Onsager's bound for I²¹⁺

In atomic units and in the continuum, 32 electrons around a fixed charge 53 have H = Σ (pᵢ²/2 − 53/rᵢ) + Σ 1/rᵢⱼ, with 496 pairs. Bound the lowest energy E.

Final and intermediate bounds are rounded outwards (lower ones down, upper ones up), with their coefficients rounded in the safe direction. Gaps and percentages come from the printed numbers.

1. Bare shells. The repulsion is positive and can be dropped. The levels −2809/(2n²), with 2n² places each, fill as 2, 8, 18, 4, so E ≥ −(2809/2)·(2 + 8/4 + 18/9 + 4/16) = −70225/8 ≥ −8779.

2. Screened shells. Let v = δ/(e^(δr) − 1). Lowering the centrifugal 1/r² to v² + δv makes −53v solvable (Eckart), with levels −(53/n − nδ/2)²/2 for all ℓ < n. Once n²δ ≥ 106 a level counts as 0, which is higher. Their filled sum is at least
S = −(53 − δ/2)² − 4(53/2 − δ)² − 9(53/3 − 3δ/2)² = −8427 + 742δ − 49δ²/2, if δ ≥ 53/8, which unbinds n = 4 and leaves 4 of the 32 at zero energy.
A cloud with potential Q(1/r − v) turns p²/2 − 53/r into Q/53 of the screened operator plus 1 − Q/53 of the bare one, and each is filled separately.

3. Onsager's inequality. The kernel (1 − e^(−μr))/r < 1/r is positive definite, and completing its square about a potential u(r)/r with u(0) = 0 gives Σ 1/rᵢⱼ ≥ Σ u(rᵢ)/rᵢ − ½∫(u′² + u″²/μ²)dr − 16μ. For u = Q(1 − rv) the integral term is Q²(δ + δ³/(5μ²))(15 − π²)/36, and (15 − π²)/36 < 1/7. The best μ/δ is near (Q²/280)^(1/3). Here and below, the rows show the best Q from a scan of integers, and a few others.
Q = 16, μ = 0.97δ: E ≥ (16/53)S − (37/53)·8779 − (256/7 + 256/(35·0.97²) + 32·0.97/2)δ ≥ −8673 + 164.1δ − 7.397δ², at least −7763 for δ = 11.
Q = 24, μ = 1.3δ: E ≥ (24/53)S − (29/53)·8779 − (576/7 + 576/(35·1.3²) + 32·1.3/2)δ ≥ −8620 + 223.1δ − 11.10δ², at least −7499 for δ = 10.
Q = 32, μ = 1.5δ: E ≥ (32/53)S − (21/53)·8779 − (1024/7 + 1024/(35·1.5²) + 32·1.5/2)δ ≥ −8567 + 264.7δ − 14.80δ², at least −7384 for δ = 8.9.
Q = 35, μ = 1.6δ: E ≥ (35/53)S − (18/53)·8779 − (1225/7 + 1225/(35·1.6²) + 32·1.6/2)δ ≥ −8547 + 275.7δ − 16.18δ², at least −7373 for δ = 8.5.

4. A trial state. For this bound, take the filling 1s² 2p⁶ 2s² 3d¹⁰ 3s² 3p⁶ 4f⁴, which needn't be the atom's own. Average over determinants and drop exchange. By Newton's theorem each pair repels by at most ⟨1/r⟩ of its later member, so each subshell sees a point charge Z* and can be hydrogenic. Within a nodeless one there is a further factor 1 − C(4n, 2n)/16ⁿ, at most 5/8 for 1s, 0.73 for 2p, 0.78 for 3d and 0.81 for 4f. Some combination of hydrogenic 2p and 3p is orthogonal to the 2p already chosen, and serves as 3p with energy at most −Z*²/18; likewise for 2s and 3s.
1s²: Z* = 53 − 5/16 = 52.6875, energy −2·52.6875²/2 ≤ −2775
2p⁶: Z* = 53 − 2 − 2.5·0.73 = 49.175, energy −6·49.175²/8 ≤ −1813
2s²: Z* = 53 − 8 − 0.5 = 44.5, energy −2·44.5²/8 ≤ −495
3d¹⁰: Z* = 53 − 10 − 4.5·0.78 = 39.49, energy −10·39.49²/18 ≤ −866
3s²: Z* = 53 − 20 − 0.5 = 32.5, energy −2·32.5²/18 ≤ −117
3p⁶: Z* = 53 − 22 − 2.5 = 28.5, energy −6·28.5²/18 ≤ −270
4f⁴: Z* = 53 − 28 − 1.5·0.81 = 23.785, energy −4·23.785²/32 ≤ −70
The sum gives E ≤ −6406.

Result: −7373 ≤ E ≤ −6406. Relative to the trial state's total binding, 6406, the gaps are 37.0% (no repulsion) and 15.1% (Onsager). Screening with Q = 35 closes 59.2% of the first gap.

Uncertified slack: at Q = 35 and δ = 8.5 the true one-particle levels are 1s² −1261.7, 2s² −226.0, 2p⁶ −222.2, 3s² −58.8, 3p⁶ −55.8, 3d¹⁰ −49.3, 4s² −21.1, 4p² −19.6. They sum to about −5335, against (35/53)S − (18/53)·8779 ≈ −5550, so step 2 loses 215. A numerical mean field with exchange gives −6727, which is 321 below the trial bound. That leaves 431 of the gap 967 to Onsager's step and that estimate's own error.

Rescaling step 1 shows that a state with kinetic energy T has a nuclear attraction of at most 2√(8779T). In the state of energy E, T = −E ≥ 6406 by the virial theorem, and the repulsion is the attraction less 2T. That falls with T here, so ⟨Σ 1/rᵢⱼ⟩ ≤ 2√(8779·6406) − 2·6406 ≤ 2190.

Second case. Onsager's bound for Sm³⁰⁺. 32 electrons around a fixed charge 62 have H = Σ (pᵢ²/2 − 62/rᵢ) + Σ 1/rᵢⱼ, with 496 pairs.

1. Bare shells. The levels −1922/n², with 2n² places each, fill as 2, 8, 18, 4, so E ≥ −1922·(2 + 8/4 + 18/9 + 4/16) = −24025/2 ≥ −12013.

2. Screened shells. Their filled sum is at least
S = −(62 − δ/2)² − 4(31 − δ)² − 9(62/3 − 3δ/2)² = −11532 + 868δ − 49δ²/2, if δ ≥ 31/4, which unbinds n = 4 and leaves 4 of the 32 at zero energy.

3. Onsager's inequality. The kernel (1 − e^(−μr))/r < 1/r is positive definite, and completing its square about a potential u(r)/r with u(0) = 0 gives Σ 1/rᵢⱼ ≥ Σ u(rᵢ)/rᵢ − ½∫(u′² + u″²/μ²)dr − 16μ. The best μ/δ is near (Q²/280)^(1/3).
Q = 16, μ = 0.97δ: E ≥ (8/31)S − (23/31)·12013 − (256/7 + 256/(35·0.97²) + 32·0.97/2)δ ≥ −11889 + 164.1δ − 6.323δ², at least −10825 for δ = 13.
Q = 24, μ = 1.3δ: E ≥ (12/31)S − (19/31)·12013 − (576/7 + 576/(35·1.3²) + 32·1.3/2)δ ≥ −11827 + 223.1δ − 9.484δ², at least −10516 for δ = 12.
Q = 32, μ = 1.5δ: E ≥ (16/31)S − (15/31)·12013 − (1024/7 + 1024/(35·1.5²) + 32·1.5/2)δ ≥ −11765 + 264.7δ − 12.65δ², at least −10383 for δ = 10.
Q = 36, μ = 1.7δ: E ≥ (18/31)S − (13/31)·12013 − (1296/7 + 1296/(35·1.7²) + 32·1.7/2)δ ≥ −11734 + 278.8δ − 14.23δ², at least −10369 for δ = 9.8.

4. A trial state.
1s²: Z* = 62 − 5/16 = 61.6875, energy −2·61.6875²/2 ≤ −3805
2p⁶: Z* = 62 − 2 − 2.5·0.73 = 58.175, energy −6·58.175²/8 ≤ −2538
2s²: Z* = 62 − 8 − 0.5 = 53.5, energy −2·53.5²/8 ≤ −715
3d¹⁰: Z* = 62 − 10 − 4.5·0.78 = 48.49, energy −10·48.49²/18 ≤ −1306
3s²: Z* = 62 − 20 − 0.5 = 41.5, energy −2·41.5²/18 ≤ −191
3p⁶: Z* = 62 − 22 − 2.5 = 37.5, energy −6·37.5²/18 ≤ −468
4f⁴: Z* = 62 − 28 − 1.5·0.81 = 32.785, energy −4·32.785²/32 ≤ −134
The sum gives E ≤ −9157.

Result: −10369 ≤ E ≤ −9157. Relative to the trial state's total binding, 9157, the gaps are 31.2% (no repulsion) and 13.2% (Onsager). Screening with Q = 36 closes 57.6% of the first gap.

Uncertified slack: at Q = 36 and δ = 9.8 the true one-particle levels are 1s² −1752.6, 2s² −331.7, 2p⁶ −327.3, 3s² −96.9, 3p⁶ −93.4, 3d¹⁰ −85.7, 4s² −38.7, 4p² −36.7. They sum to about −7894, against (18/31)S − (13/31)·12013 ≈ −8161, so step 2 loses 267. A numerical mean field with exchange gives −9567, which is 410 below the trial bound. That leaves 535 of the gap 1212 to Onsager's step and that estimate's own error.